Classical spins with off-diagonal terms on the fcc lattice, with J₁, Γ₁ and J₃

The infinite fcc lattice consists of the integer points (x, y, z) with x + y + z even, with metric R² = x² + y² + z². Each site has a classical unit vector S in three dimensions, and each pair of class 1 has the energy J₁ S·S′ − Γ₁ n_αn_β(S_αS′_β + S_βS′_α) and each pair of class 3 has the energy J₃ S·S′. For the separation (x, y, z) from S to S′, n is the shortest integer vector along it, and α, β are the axes on which n is not zero.

class | R² | example | pairs per site
1 | 2 | (0,0,0) to (1,1,0) | 6
3 | 6 | (0,0,0) to (2,1,1) | 12

Bound the ground-state energy per site, E₀, for (J₁, Γ₁, J₃) = (3, −5, −1), (−1, −2, 2), (−4, 2, 1) and (−4, 5, −2).

Decimal bounds are rounded outwards (lower ones down, upper ones up). Gaps come from the printed bounds.

The Luttinger–Tisza method relaxes |S| = 1 on every site to ⟨|S|²⟩ = 1 on average. The energy is then a quadratic form in Fourier modes, so E₀ ≥ min λ(k), where λ is the lowest eigenvalue of Λ = ½ Σ M e^(ik·r), summed over the separations r, with M the matrix of a bond S·MS′. Here k·r = ux + vy + wz. The nonzero upper entries are
Λ(x,x) = Λ(y,y) = Λ(z,z) = 2J₁(cos u cos v + cos u cos w + cos v cos w) + 4J₃(cos 2u cos v cos w + cos u cos 2v cos w + cos u cos v cos 2w)
Λ(x,y) = 2Γ₁ sin u sin v
Λ(x,z) = 2Γ₁ sin u sin w
Λ(y,z) = 2Γ₁ sin v sin w

Symmetric points of the zone, with some exact eigenvalues, are:
k₁ = (0°, 0°, 0°): 6J₁ + 12J₃ (×3)
k₂ = (180°, 0°, 0°): −2J₁ − 4J₃ (×3)
k₃ = (180°, 90°, 0°): 4J₃ − 2J₁ (×3)
k₄ = (90°, 90°, 90°): −2Γ₁ (×2), 4Γ₁

For (3, −5, −1), the largest singular value of M is 8 in class 1 and 1 in class 3, so term by term E₀ ≥ −6·8 − 12·1 = −60.
In floating point, λ = 6, −2, −10, −20 at the symmetric points. The least found is −20, at k₄. A grid of N steps along each reciprocal period misses at most B(2π/N)²/8, where B sums bounds on Λ's second derivatives in those phases. With B = 111, the grids N = 8, 64, 8192 (refined only where needed, in interval arithmetic) each have the least λ = −20, and so prove E₀ ≥ −28.6, −20.14, −20.0001, in 2 s.
Collinear spins with periods (1,0,1), (0,1,1), (1,1,−2), pointing along [1,1,−1] at (0,0,0); [−1,−1,1] at (2,0,0), have energies per site, coupling by coupling, of (0, −20, 0) and E = −20. So −20.0001 ≤ E₀ ≤ −20. Relative to the size of the upper bound, the gaps were 200% (terms) and 0.00050% (Luttinger–Tisza, all from the grid and rounding).

For (−1, −2, 2), the largest singular value of M is 3 in class 1 and 2 in class 3, so term by term E₀ ≥ −6·3 − 12·2 = −42.
Here λ = 18, −6, 10, −8 at the symmetric points. The least found is −12.6058, at k = (110.5°, 8°, 8°). With B = 129, the grids N = 8, 64, 8192 have the least λ = −11.4355, −12.6030, −12.6058, and so prove E₀ ≥ −21.4, −12.76, −12.6059, in 3 s. The eigenvector there is linearly polarized.
Coplanar spins with periods (1,1,0), (1,−1,0), (1,0,3), pointing along [0,1,−1] at (0,0,0); [1,−1,0] at (1,0,1); [−1,0,1] at (0,0,2), have energies (0, 0, −12) and E = −12. Coplanar spins at azimuth k·r on the site at r, with k = (111.7°, 0°, 4.9°), all at polar angle 90° (as whenever none is given), turning right-handedly about (1,0,−1) and averaged over a common phase, have energies (−0.5164, −0.1587, −11.6533) and E ≤ −12.3284. So −12.6059 ≤ E₀ ≤ −12.3284. The gaps were 241% (terms) and 2.3% (Luttinger–Tisza).

For (−4, 2, 1), the largest singular value of M is 6 in class 1 and 1 in class 3, so term by term E₀ ≥ −6·6 − 12·1 = −48.
Here λ = −12, 4, 12, −4 at the symmetric points. The least found is −15.3137, at k = (45°, 45°, 0°). With B = 102, the grids N = 8, 64, 8192 each have the least λ = −15.3137, and so prove E₀ ≥ −23.2, −15.44, −15.3138, in 4 s. The eigenvector there is linearly polarized.
Coplanar spins, optimized in the 5-site cell with periods (1,0,1), (0,1,1), (3,3,−4) (directions not listed), have energies (−15.7082, −1.3820, 2.4271) and E ≤ −14.6631. Coplanar spins with k = (35.3°, 35.3°, 35.3°), turning right-handedly about (1,1,1) and averaged over a common phase, have energies (−15.9859, −1.3357, 2.6550) and E ≤ −14.6666. So −15.3138 ≤ E₀ ≤ −14.6666. The gaps were 227% (terms) and 4.4% (Luttinger–Tisza).

For (−4, 5, −2), the largest singular value of M is 9 in class 1 and 2 in class 3, so term by term E₀ ≥ −6·9 − 12·2 = −78.
Here λ = −48, 16, 0, −10 at the symmetric points. The least found is −48, at k₁. With B = 174, the grids N = 8, 64, 8192 each have the least λ = −48, and so prove E₀ ≥ −61.5, −48.21, −48.0001, in 0.1 s.
Parallel spins along (0,0,1) have energies (−24, 0, −24) and E = −48. So −48.0001 ≤ E₀ ≤ −48. The gaps were 63% (terms) and 0.00021% (Luttinger–Tisza, all from the grid and rounding).